⁹⁶Pd in the f5/2–p3/2–p1/2–g9/2 shell model with a quadrupole force, spin 1

⁹⁶Pd is modelled as 18 protons outside an inert ⁷⁸Ni core, in the finite basis of the orbits 0f5/2, 1p3/2, 1p1/2 and 0g9/2 at ε = 0, 1.1, 2.5 and 4 MeV. They interact only through the force −0.03 MeV·(r₁r₂/b²)² P₂(cos θ₁₂) between distinct nucleons, for oscillator orbitals of length b. Bound E, the lowest of the 45 levels with spin I = 1 and either parity.

Bounds are rounded outwards (lower ones down, upper ones up). Gaps come from the printed numbers.

Some diagonal elements of the interaction V, in MeV:
p3/2–p3/2, J = 0, 2: −0.121, 0.073
p3/2–p1/2, J = 1, 2: 0.121, 0.024
p3/2–g9/2, J = 3…6: −0.099, 0.045, 0.090, −0.054
p1/2–p1/2, J = 0: 0
p1/2–g9/2, J = 4, 5: 0, 0
g9/2–g9/2, J = 0, 2, 4, 6, 8: −0.220, −0.143, −0.003, 0.107, 0.040
Between J = 0 pairs in f5/2, p3/2, p1/2, g9/2, V ≈ [−0.139, −0.029, −0.145, 0; −0.029, −0.121, −0.172, 0; −0.145, −0.172, 0, 0; 0, 0, 0, −0.220].

Average over all determinants of (f5/2)⁶ (p3/2)⁴ (p1/2)² (g9/2)⁶. Pair counts times means of the unrounded V are 15·0.028 for f5/2–f5/2, 24·0.006 for f5/2–p3/2, 12·0.042 for f5/2–p1/2, 6·0.041 for p3/2–p3/2, 8·0.061 for p3/2–p1/2 and 15·0.024 for g9/2–g9/2, with a mean of 0 for the other 73 pairs. With Σε = 33.4, this centroid, taken without regard to spin, is 35.56.

H is the sum over 153 pairs of V + (ε₁ + ε₂)/17, whose lowest eigenvalues are at least −0.217 (J = 0⁺), −0.106 (J = 2⁺), −0.034 (J = 2⁺) and −0.026 (J = 1⁺). So E ≥ 153·(−0.217) ≥ −33.21.

Minimizing ⟨H⟩ over two-body density matrices that obey necessary conditions gives a lower bound. Coupled to good angular momentum, the matrix has 65 entries, with ⟨I²⟩ = 2 (which fixes the spin only on average). D, Q and G require ⟨O†O⟩ ≥ 0 for O = aa, a†a† and a†a, and T1 and T2 require ⟨O†O + OO†⟩ ≥ 0 for a†a†a† and a†a†a, in blocks labelled by the rank and parity of O. Where a row's optimum clearly violates a block not yet imposed, one is named.
conditions | blocks, largest size | E ≥ | gap | violated eigenvalue | time
D | 13, 6 | −14.85 | 16211% | G(1⁺): −24 | 20 ms
DQ | 26, 6 | 34.81 | 594% | G(3⁺): −0.52 | 40 ms
DG | 29, 9 | 34.95 | 550% | Q(6⁺): −0.16 | 50 ms
DQG | 42, 9 | 35.06 | 516% | T2(15/2⁺): −0.18 | 50 ms
+T1 | 63, 16 | 35.12 | 497% | T2(15/2⁺): −0.10 | 0.1 s
+T2 | 88, 50 | 35.16 | 484% | – | 1 s
From above, diagonalization in the better parity sector (329 states, 0.1 s) gives 36.70. So 35.16 ≤ E ≤ 36.70 MeV, with the lower bound from the +T2 row, whose own certificate isn't printed. Gaps to that upper bound are shares of 0.318 MeV, the depth of V's lowest eigenvalue.

In the trial state, the DQG certificate's squares make up its gap of 1.64 MeV (G 73%, Q 27%). Of its 16 G blocks, this matters most. Listed, from unrounded values, are the lowest eigenvalue at the DQ optimum, the MeV lost if the block is dropped, and its squares' value in the trial state.
block | eigenvalue | loss | value
(3⁺) | −0.52 | 0.069 | 0.44

The orbits' occupations (uncertified), and the number of pairs in the fullest J = 0 state:
optimum | f5/2 | p3/2 | p1/2 | g9/2 | pairs
DQ | 6.00 | 4.00 | 2.00 | 6.00 | 3.42
DQG | 6.00 | 4.00 | 2.00 | 6.00 | 1.00
+T1 | 6.00 | 4.00 | 2.00 | 6.00 | 1.00
+T2 | 6.00 | 4.00 | 2.00 | 6.00 | 1.69
diagonalization | 6.00 | 3.99 | 1.01 | 7.00 | 1.00

The lowest level of each of these spins, with the same H, has these two lower bounds and upper bound:
I | DQG | +T2 | E ≤
0 | 35.06 | 35.15 | 35.16
1 | 35.06 | 35.16 | 36.70
2 | 35.07 | 35.17 | 35.23
3 | 35.09 | 35.20 | 35.67
4 | 35.12 | 35.23 | 35.30
5 | 35.15 | 35.26 | 35.53
6 | 35.18 | 35.31 | 35.37
These figures can't order I = 1 against I = 0. Above the I = 0 level, I = 2 lies at 0.01 to 0.08, I = 4 lies at 0.07 to 0.15 and I = 6 lies at 0.15 to 0.22 MeV, and I = 3 and 5 lie above it too. A mixture of the I = 0 and 6 trial states has the same ⟨I²⟩ as I = 1 and an energy of at most 35.17, so no further positivity condition could lift that spin's bound above that energy.